Low levels of a charge with two screening lengths, bounded by tangent power laws

In the continuum in three dimensions, H = −½∇² + V(r) in atomic units, with V(r) = −(30e^(−r) + 2e^(−4r))/r. A level (n,ℓ) has n radial nodes and angular momentum ℓ. Bound (0,0), (0,1), (0,2), (1,1), (0,3), (2,0), (2,1), (1,3) and (3,0), with errors relative to each level's binding energy.

Bounds are rounded outwards (lower ones down, upper ones up). Errors and gaps come from the printed numbers.

Here V′ = 30(1 + r)e^(−r)/r² + 2(1 + 4r)e^(−4r)/r² is positive, and V″ = −30(2 + 2r + r²)e^(−r)/r³ − 4(1 + 4r + 8r²)e^(−4r)/r³. If V is a convex function of h(r), each tangent c + a h lies below V and bounds every level from below, by min–max. Concavity gives upper bounds. Any contact radius t is valid. The tables round the best t, and give the tangent's a and c, the level in the potential a h, and the bound that results. Errors are measured from the middle of the node count's intervals, in the last table.

For h = −1/r, rV″ + 2V′ = −30e^(−r) − 32e^(−4r) is negative, so V is concave in h. Then a = (30 + 30t)e^(−t) + (2 + 8t)e^(−4t) and c = 30e^(−t) + 8e^(−4t). The Coulomb levels give E ≤ c − 0.5a²/N², with N = n + ℓ + 1. This is best where t³V′ = 30t(1 + t)e^(−t) + 2t(1 + 4t)e^(−4t) equals N².
level | N | t | a | c | level of a h | upper | error
(0,0) | 1 | 0.031 | 31.9717 | 36.151 | −511.095 | −474.94 | 0.093%
(0,1) | 2 | 0.127 | 31.5923 | 31.236 | −124.759 | −93.52 | 0.75%
(0,2) | 3 | 0.3 | 30.2172 | 24.634 | −50.727 | −26.09 | 2.9%
(1,1) | 3 | 0.3 | 30.2172 | 24.634 | −50.727 | −26.0 | 7.0%
(0,3) | 4 | 0.59 | 27.076 | 17.385 | −22.910 | −5.52 | 12%
(2,0) | 3 | 0.3 | 30.2172 | 24.634 | −50.727 | −26.0 | 8.7%
(2,1) | 4 | 0.59 | 27.076 | 17.385 | −22.910 | −5.52 | 32%
(3,0) | 4 | 0.59 | 27.076 | 17.385 | −22.910 | −5.52 | 35%
No tangent was found that puts (1,3) appreciably below the threshold.

From below, V ≥ −32/r gives E ≥ −512/N²: −512 for (0,0), −128.0 for (0,1), −56.9 for (0,2), −56.9 for (1,1), −32.0 for (0,3), −56.9 for (2,0), −32.0 for (2,1), −20.5 for (1,3) and −32.0 for (3,0).

A validated node count gives the true levels. They are shown with the gap between the best bounds above (or the threshold, for want of an upper one), the uncertified mean radius, and the local power 1 + rV″/V′ there:
level | E between | envelope gap | ⟨r⟩ | power
(0,0) | −475.382 and −475.381 | 7.8% | 0.0470 | −1.00
(0,1) | −94.225 and −94.224 | 37% | 0.159 | −1.03
(0,2) | −26.873 and −26.872 | 115% | 0.351 | −1.12
(1,1) | −27.950 and −27.949 | 111% | 0.416 | −1.15
(0,3) | −6.271 and −6.270 | 422% | 0.681 | −1.31
(2,0) | −28.485 and −28.484 | 108% | 0.447 | −1.17
(2,1) | −8.133 and −8.132 | 326% | 0.843 | −1.41
(1,3) | −0.4608 and −0.4607 | 4450% | 1.63 | −2.02
(3,0) | −8.498 and −8.497 | 312% | 0.870 | −1.43

Of the eight steps between these levels in order of energy, the envelopes prove (0,0) < (0,1) and (0,1) < (2,0). Concavity in −1/r itself (Baumgartner–Grosse–Martin) puts (1,1) below (0,2), (2,0) below (1,1) and (3,0) below (2,1), in fact by 1.1, 0.54 and 0.37.